CH₃ torsion in 2-methylbenzofuran: the A–E splitting

The CH₃ group of 2-methylbenzofuran (SMILES Cc1cc2ccccc2o1) turns about its C–C bond. In cm⁻¹, on 2π-periodic functions,

H = −5.39 d²/dφ² + V, V = 467(1 − cos 3φ)/2 − 14(1 − cos 6φ)/2.

V was fitted to MP2/def2-TZVP energies along a relaxed scan, and F = 5.39 comes from the reduced moment of inertia; the rounded numbers define H.

H mixes the waves exp(imφ) only within a class of m modulo 3. Let E_A and E_E be the lowest levels for m ≡ 0 and m ≡ 1, and bound δ = E_E − E_A. All claims are about this model, not about experiment.

Bounds, including derived ones, are rounded outwards (lower ones down, upper ones up). Widths, ratios and the difference of two Ritz values come from the printed numbers.

With c = cos 3φ, V = 219.5 − 233.5c + 14c² ≥ 0. The positive function exp(bc) has local energy Hψ/ψ = V + 48.51(bc − b²(1 − c²)). At b = 1.34 that is 132.3954 − 168.4966c + 101.1046c², least at c = 0.833, so by Barta's inequality both levels are at least 62.19.

In plane waves the diagonal is 5.39m² + 226.5, and m is coupled to m ± 3 by −116.75 and to m ± 6 by 3.5. For E_E keep the 5 waves m = −5, −2, 1, 4, 7, whose diagonal entries are 361.25, 248.06, 231.89, 312.74, 490.61. The lowest eigenvector of this block is about (0.227, 0.587, 0.679, 0.364, 0.095), and gives E_E ≤ 70.02.

Since V ≥ 0 and E_E ≤ 70.1, on the omitted waves H − E_E is at least the diagonal matrix 5.39m² − 70.1, which is 274.86 at m = −8, 468.9 at m = 10, 582.09 at m = −11 and 840.81 at m = 13, and larger beyond. Eliminating them (a Schur complement) therefore takes at most Σₘ H_am H_mb/(5.39m² − 70.1) from the block, as a matrix in a and b. The corners lose 116.75²/274.86 + 3.5²/582.09 = 49.612 at m = −5 and 116.75²/468.9 + 3.5²/840.81 = 29.084 at m = 7; the off-diagonal entries beside them lose −1.49 and −0.871, and the diagonal loses 0.0446 at m = −2 and 0.0261 at m = 4. With 67.17 subtracted from its diagonal, the lowered block has the positive pivots 244.5, 126.5, 59.94, 30.29, 0.15. So E_E ≥ 67.17.

Keeping more waves of least |m| in each class gives:

waves | E_A | E_E | δ | width/final δ | time
1 | ≤ 226.5 | ≤ 231.9 | no bound | – | 1 ms
3 | [25, 86] | [−88, 89] | [−174, 64] | 44000 | 8 ms
5 | [67.89, 69.47] | [67.17, 70.02] | [−2.3, 2.2] | 830 | 20 ms
7 | [68.509, 68.533] | [68.504, 68.560] | [−0.029, 0.051] | 15 | 30 ms
9 | [68.51476, 68.51489] | [68.52014, 68.52055] | [0.00525, 0.00579] | 0.099 | 40 ms
11 | [68.51478586, 68.51478602] | [68.52022294, 68.52022379] | [0.0054369, 0.0054380] | 0.00020 | 60 ms
13 | [68.514785886, 68.514785887] | [68.520223053, 68.520223054] | [0.005437166, 0.005437168] | 3.7×10⁻⁷ | 90 ms

With 1 wave the omitted floor, 48.51 at |m| = 3, is not above the rounded upper bound 226.5, so E_A has no Schur bound. Barta's bound misses E_A by 6.3, or 1200 times δ, and the Schur bound overtakes it with 5 waves. The two levels' brackets separate with 9 waves. The difference of two Ritz values is no bound: with 7 waves it is 0.027. For 2-methylbenzofuran the splitting is 163.00 to 163.01 MHz, 0.00101 of the free rotor's value 5.39 cm⁻¹.

Changing one thing at a time:

change | waves | E_A | δ | lower end/0.005437166
CD₃ (F = 2.76) | 15 | [49.497, 49.498] | [3.717×10⁻⁵, 3.718×10⁻⁵] | 0.00684
CT₃ (F = 1.89) | 19 | [41.118, 41.119] | [9.853×10⁻⁷, 9.854×10⁻⁷] | 0.000181
cos 6φ term dropped | 13 | [72.081, 72.082] | [0.00478747, 0.00478751] | 0.881
coefficient 467 lowered to 400 | 11 | [62.676, 62.677] | [0.01214, 0.01215] | 2.23
coefficient 467 raised to 540 | 13 | [74.390, 74.391] | [0.002388, 0.002389] | 0.439

Without the term in cos 6φ H is Mathieu's operator with q = 467/48.51 ≈ 9.62688. The deep-well formula 291.06·√(2/π)·q^(3/4)·exp(−4√q) gives 0.005171, which is 1.08 times the certified 0.00478747.

Gaps and ratios use the printed bounds unless stated. Intermediate decimals and uncertified values are each rounded from full precision. The final splitting is the row with 13 waves.